A colour centre with 15 nuclei, in a field

An electron spin 1/2 has H = 80 Sᶻ + Σ A S·I (model values, MHz) with 1 × ¹⁴N (I = 1, A = 50), 6 × ¹³C (I = 1/2, A = 24), 3 × ¹³C (I = 1/2, A = 12), 3 × ¹³C (I = 1/2, A = 8) and 2 × ¹³C (I = 1/2, A = 1). Bound the lowest energy E at M = Sᶻ + Σ Iᶻ = −7/2, −1/2 and 5/2.

Bounds are rounded outwards (lower ones down, upper ones up), and the pieces' minima and the coefficients in Hψ/ψ are rounded down. Gains and percentages come from the printed bounds.

A star of bonds has no sign problem, so by Perron–Frobenius each group's total spin K is maximal in the lowest state, K = (1, 3, 3/2, 3/2, 1). Give each a piece A S·K + βSᶻ − μm, with m = Sᶻ + Kᶻ. These sum to H − μM if Σβ = 80 + 4μ, and then E ≥ μM + the sum of their minima. Their lower Breit–Rabi levels are −A/4 − μm − ½√(A²(K+½)² + 2Aβm + β²), or AK/2 ± β/2 − μm in the stretched states m = ±(K+½). With μ = 0, β = (54, 6, 11, 8, 1) gives E ≥ −65.512 − 50.193 − 18.500 − 12.584 − 1.281 = −148.07 at every M.

Barta's bound is E ≥ min Hψ/ψ for any ψ > 0, with the off-diagonal elements made negative. View a group as 2K qubits with n up, and take ψ = Π zⁿ. To the diagonal energy, flip-flops add −Σ|A|z(2K − n)/2 with the electron up, and −Σ|A|n/(2z) with it down.

M = −7/2. The basis state Sᶻ = −1/2, Kᶻ = (1, 0, −3/2, −3/2, −1) gives E ≤ −(80 + 50×1 − 12×3/2 − 8×3/2 − 1×1)/2 = −49.5. With μ = −4 the minima are:
  A = 50, β = 12, at m = −1/2: −12.5 − 2 − ½√(75² − 600 + 12²) ≥ −50.448
  A = 24, β = 28, at m = −1/2: −6 − 2 − ½√(84² − 672 + 28²) ≥ −50.333
  A = 12, β = 16, at m = −1: −3 − 4 − ½√(24² − 384 + 16²) ≥ −17.584
  A = 8, β = 11, at m = −1: −2 − 4 − ½√(16² − 176 + 11²) ≥ −13.089
  A = 1, β = −3, at m = −1/2: −0.25 − 2 − ½√(1.5² + 3 + 3²) ≥ −4.138
So E ≥ −50.448 − 50.333 − 17.584 − 13.089 − 4.138 + 14 = −121.592. With z = (1.1, 0.75, 0.27, 0.17, 1), Hψ/ψ is at least:
  electron up, Σn = 4: −153.4 + 52.5n₁ + 21n₂ + 7.62n₃ + 4.68n₄ + n₅, least at (0, 0, 0, 2, 2): −142.04
  electron down, Σn = 5: 36.5 − 47.728n₁ − 28n₂ − 28.223n₃ − 27.53n₄ − n₅, least at (2, 0, 3, 0, 0): −143.625
So E ≥ −143.625 by Barta. Diagonalizing 144 states certifies [−91.573, −91.572], with ⟨Kᶻ⟩ ≈ (0.18, −0.40, −0.92, −1.21, −1.00).

M = −1/2. The basis state Sᶻ = −1/2, Kᶻ = (1, 3, −3/2, −3/2, −1) gives E ≤ −(80 + 50×1 + 24×3 − 12×3/2 − 8×3/2 − 1×1)/2 = −85.5. With μ = −3.5 the minima are:
  A = 50, β = 11.1, at m = 1/2: −12.5 + 1.75 − ½√(75² + 555 + 11.1²) ≥ −50.447
  A = 24, β = 27.9, at m = 1/2: −6 + 1.75 − ½√(84² + 669.6 + 27.9²) ≥ −50.359
  A = 12, β = 14.2, at m = −1: −3 − 3.5 − ½√(24² − 340.8 + 14.2²) ≥ −16.951
  A = 8, β = 15.1, at m = −1: −2 − 3.5 − ½√(16² − 241.6 + 15.1²) ≥ −13.285
  A = 1, β = −2.3, at m = −3/2 (stretched): 0.5 + 1.15 − 5.25 ≥ −3.600
So E ≥ −50.447 − 50.359 − 16.951 − 13.285 − 3.600 + 1.75 = −132.892. With z = (1.3, 1.3, 0.4, 1, 1), Hψ/ψ is at least:
  electron up, Σn = 7: −215.3 + 57.5n₁ + 27.6n₂ + 8.4n₃ + 8n₄ + n₅, least at (0, 0, 2, 3, 2): −172.5
  electron down, Σn = 8: 36.5 − 44.231n₁ − 21.231n₂ − 21n₃ − 8n₄ − n₅, least at (2, 6, 0, 0, 0): −179.348
So E ≥ −179.348 by Barta. Diagonalizing 262 states certifies [−105.742, −105.741], with ⟨Kᶻ⟩ ≈ (0.59, 1.30, −0.21, −0.88, −1.00).

M = 5/2. The basis state Sᶻ = −1/2, Kᶻ = (1, 3, 3/2, −3/2, −1) gives E ≤ −(80 + 50×1 + 24×3 + 12×3/2 − 8×3/2 − 1×1)/2 = −103.5. With μ = −2.4 the minima are:
  A = 50, β = 29, at m = 1/2: −12.5 + 1.2 − ½√(75² + 1450 + 29²) ≥ −55.786
  A = 24, β = 19, at m = 3/2: −6 + 3.6 − ½√(84² + 1368 + 19²) ≥ −49.265
  A = 12, β = 11.4, at m = 0: −3 − ½√(24² + 11.4²) ≥ −16.285
  A = 8, β = 12, at m = 0: −2 − ½√(16² + 12²) ≥ −12.000
  A = 1, β = −1, at m = −3/2 (stretched): 0.5 + 0.5 − 3.6 ≥ −2.600
So E ≥ −55.786 − 49.265 − 16.285 − 12.000 − 2.600 − 6 = −141.936. With z = (1.7, 2.2, 5.3, 1.3, 1), Hψ/ψ is at least:
  electron up, Σn = 10: −391.9 + 67.5n₁ + 38.4n₂ + 37.8n₃ + 9.2n₄ + n₅, least at (0, 2, 3, 3, 2): −172.1
  electron down, Σn = 11: 36.5 − 39.706n₁ − 17.455n₂ − 7.133n₃ − 7.077n₄ − n₅, least at (2, 6, 3, 0, 0): −169.041
So E ≥ −172.1 by Barta. Diagonalizing 197 states certifies [−116.85, −116.84], with ⟨Kᶻ⟩ ≈ (0.84, 2.42, 0.84, −0.19, −1.00).

Each bound's distance from the upper end of E's enclosure, relative to that end's gain below the basis state. The last two bounds optimize a log ψ that is quadratic in the n's:
M | gain | pieces | Barta | quadratic, lower | quadratic, upper
−7/2 | 42.072 | 71% | 124% | −92.48 (2.2%) | −91.560 (0.029%)
−1/2 | 20.241 | 134% | 364% | −108.04 (11%) | −105.672 (0.34%)
5/2 | 13.34 | 188% | 414% | −120.27 (26%) | −116.73 (0.82%)